Anticommuting sets for the Ising model in a tilted field on a star with four arms

Each site has a spin ½ with Pauli matrices X, Y, Z, and a string is a product of these. Enclose the lowest eigenvalue E₀ of
  (a) H = Z₁Z₂ + Z₁Z₃ + Z₁Z₄ + Z₁Z₅ − 2X₁ − 4X₂ − 4X₃ − 4X₄ − 4X₅ − 2Z₁ − Z₂ − Z₃ − Z₄ − Z₅
  (b) H = 2Z₁Z₂ + 2Z₁Z₃ + 2Z₁Z₄ + 2Z₁Z₅ − 2X₁ − 3X₂ − 3X₃ − 3X₄ − 3X₅ − Z₁ − Z₂ − Z₃ − Z₄ − Z₅

Bounds are rounded outwards (lower ones down, upper ones up). Percentages come from the rounded numbers as printed.

(a) Giving each term its own lowest eigenvalue, E₀ ≥ −28. These terms anticommute:
  Z₁Z₂ with X₁, X₂
  Z₁Z₃ with X₁, X₃
  Z₁Z₄ with X₁, X₄
  Z₁Z₅ with X₁, X₅
  X₁ with Z₁
  X₂ with Z₂
  X₃ with Z₃
  X₄ with Z₄
  X₅ with Z₅
A sum Σ aP of mutually anticommuting strings squares to Σ a², so it is at least −√(Σ a²). Splitting the terms into such groups,
  −2X₁ − 2Z₁ ≥ −√(4 + 4) = −2√2
  −4X₂ − Z₂ ≥ −√(16 + 1) = −√17
  −4X₃ − Z₃ ≥ −√(16 + 1) = −√17
  −4X₄ − Z₄ ≥ −√(16 + 1) = −√17
  −4X₅ − Z₅ ≥ −√(16 + 1) = −√17
  Z₁Z₂ + Z₁Z₃ + Z₁Z₄ + Z₁Z₅ ≥ −4 (term by term)
and E₀ ≥ −4 − 2√2 − 4√17 ≥ −23.3209.

Putting a = ⟨P⟩ gives Σ⟨P⟩² ≤ 1 on any such set. These inequalities can be added with weights, even where the sets overlap. The weighted sets
  4 × {X₁, Z₁}
  3 × {X₂, Z₂}
  3 × {Z₁Z₂, X₂}
  3 × {X₃, Z₃}
  3 × {Z₁Z₃, X₃}
  3 × {X₄, Z₄}
  3 × {Z₁Z₄, X₄}
  3 × {X₅, Z₅}
  3 × {Z₁Z₅, X₅}
add up to 3⟨Z₁Z₂⟩² + 3⟨Z₁Z₃⟩² + 3⟨Z₁Z₄⟩² + 3⟨Z₁Z₅⟩² + 4⟨X₁⟩² + 6⟨X₂⟩² + 6⟨X₃⟩² + 6⟨X₄⟩² + 6⟨X₅⟩² + 4⟨Z₁⟩² + 3⟨Z₂⟩² + 3⟨Z₃⟩² + 3⟨Z₄⟩² + 3⟨Z₅⟩² ≤ 28. By Cauchy–Schwarz, with each squared coupling divided by its coefficient in that sum,
  ⟨H⟩² ≤ 28·(1/3 + 1/3 + 1/3 + 1/3 + 4/4 + 16/6 + 16/6 + 16/6 + 16/6 + 4/4 + 1/3 + 1/3 + 1/3 + 1/3) = 1288/3,
so E₀ ≥ −20.7204.

For an upper bound, take these blocks side by side (unnormalized, with Z = 1 on ↑):
  6|↑↑↑⟩ + 6|↑↑↓⟩ + 6|↑↓↑⟩ + 6|↑↓↓⟩ + 4|↓↑↑⟩ + 3|↓↑↓⟩ + 3|↓↓↑⟩ + 2|↓↓↓⟩ on sites 1, 3 and 4, with ⟨X₁⟩ = 72/91, ⟨Z₁⟩ = 53/91, ⟨X₃⟩ = ⟨X₄⟩ = 90/91, ⟨Z₃⟩ = ⟨Z₄⟩ = 6/91, ⟨Z₁Z₃⟩ = ⟨Z₁Z₄⟩ = −6/91
  |↑⟩ + |↓⟩ on site 2, with ⟨X₂⟩ = 1, ⟨Z₂⟩ = 0
  |↑⟩ + |↓⟩ on site 5, with ⟨X₅⟩ = 1, ⟨Z₅⟩ = 0
A term's mean is the product of its parts' means in the blocks. This gives ⟨H⟩ = −6/91 − 6/91 − 2·(72/91) − 4 − 4·(90/91) − 4·(90/91) − 4 − 2·(53/91) − 6/91 − 6/91 = −246/13 ≤ −18.9230.

Hence −20.7204 ≤ E₀ ≤ −18.9230, a gap of 9.5% of the trial energy's depth below the spectrum's mean (at 0). Numerically (uncertified) E₀ ≈ −19.0849, so the lower bound has 91% of the slack. In the numerical ground state the sets have Σ⟨P⟩² ≈ 0.93, 0.98, 0.97, 0.98, 0.97, 0.98, 0.97, 0.98, 0.97. Equality in the bound would need, among other things, ⟨Z₁Z₂⟩ ≈ −0.45, ⟨Z₁Z₃⟩ ≈ −0.45 and ⟨Z₁Z₄⟩ ≈ −0.45, where that state has −0.05, −0.05 and −0.05.

(b) Term by term, E₀ ≥ −27. Grouping the terms,
  −2X₁ − Z₁ ≥ −√(4 + 1) = −√5
  −3X₂ + 2Z₁Z₂ ≥ −√(9 + 4) = −√13
  −3X₃ + 2Z₁Z₃ ≥ −√(9 + 4) = −√13
  −3X₄ + 2Z₁Z₄ ≥ −√(9 + 4) = −√13
  −3X₅ + 2Z₁Z₅ ≥ −√(9 + 4) = −√13
  −Z₂ − Z₃ − Z₄ − Z₅ ≥ −4 (term by term)
and E₀ ≥ −4 − √5 − 4√13 ≥ −20.6583.

The weighted sets
  4 × {X₁, Z₁}
  4 × {X₂, Z₂}
  1 × {Z₁Z₂, X₁}
  7 × {Z₁Z₂, X₂}
  4 × {X₃, Z₃}
  1 × {Z₁Z₃, X₁}
  7 × {Z₁Z₃, X₃}
  4 × {X₄, Z₄}
  1 × {Z₁Z₄, X₁}
  7 × {Z₁Z₄, X₄}
  4 × {X₅, Z₅}
  1 × {Z₁Z₅, X₁}
  7 × {Z₁Z₅, X₅}
add up to 8⟨Z₁Z₂⟩² + 8⟨Z₁Z₃⟩² + 8⟨Z₁Z₄⟩² + 8⟨Z₁Z₅⟩² + 8⟨X₁⟩² + 11⟨X₂⟩² + 11⟨X₃⟩² + 11⟨X₄⟩² + 11⟨X₅⟩² + 4⟨Z₁⟩² + 4⟨Z₂⟩² + 4⟨Z₃⟩² + 4⟨Z₄⟩² + 4⟨Z₅⟩² ≤ 52. By Cauchy–Schwarz,
  ⟨H⟩² ≤ 52·(4/8 + 4/8 + 4/8 + 4/8 + 4/8 + 9/11 + 9/11 + 9/11 + 9/11 + 1/4 + 1/4 + 1/4 + 1/4 + 1/4) = 4017/11,
so E₀ ≥ −19.1098.

For an upper bound, take these blocks side by side:
  |↑↑⟩ + |↑↓⟩ + 5|↓↑⟩ + 2|↓↓⟩ on sites 1 and 4, with ⟨X₁⟩ = 14/31, ⟨Z₁⟩ = −27/31, ⟨X₄⟩ = 22/31, ⟨Z₄⟩ = 21/31, ⟨Z₁Z₄⟩ = −21/31
  2|↑⟩ + |↓⟩ on site 2, with ⟨X₂⟩ = 4/5, ⟨Z₂⟩ = 3/5
  2|↑⟩ + |↓⟩ on site 3, with ⟨X₃⟩ = 4/5, ⟨Z₃⟩ = 3/5
  2|↑⟩ + |↓⟩ on site 5, with ⟨X₅⟩ = 4/5, ⟨Z₅⟩ = 3/5
This gives ⟨H⟩ = 2·(−27/31)·(3/5) + 2·(−27/31)·(3/5) + 2·(−21/31) + 2·(−27/31)·(3/5) − 2·(14/31) − 3·(4/5) − 3·(4/5) − 3·(22/31) − 3·(4/5) + 27/31 − 3/5 − 3/5 − 21/31 − 3/5 = −2531/155 ≤ −16.3290.

Hence −19.1098 ≤ E₀ ≤ −16.3290, a gap of 17% of the trial energy's depth below the spectrum's mean (at 0). Numerically E₀ ≈ −16.6155, so the lower bound has 90% of the slack. In the ground state the sets have Σ⟨P⟩² ≈ 0.84, 0.95, 0.65, 0.92, 0.95, 0.65, 0.92, 0.95, 0.65, 0.92, 0.95, 0.65, 0.92. Equality in the bound would need, among other things, ⟨Z₁⟩ ≈ 0.68, ⟨Z₁Z₂⟩ ≈ −0.68 and ⟨Z₁Z₃⟩ ≈ −0.68, where that state has −0.72, −0.57 and −0.57.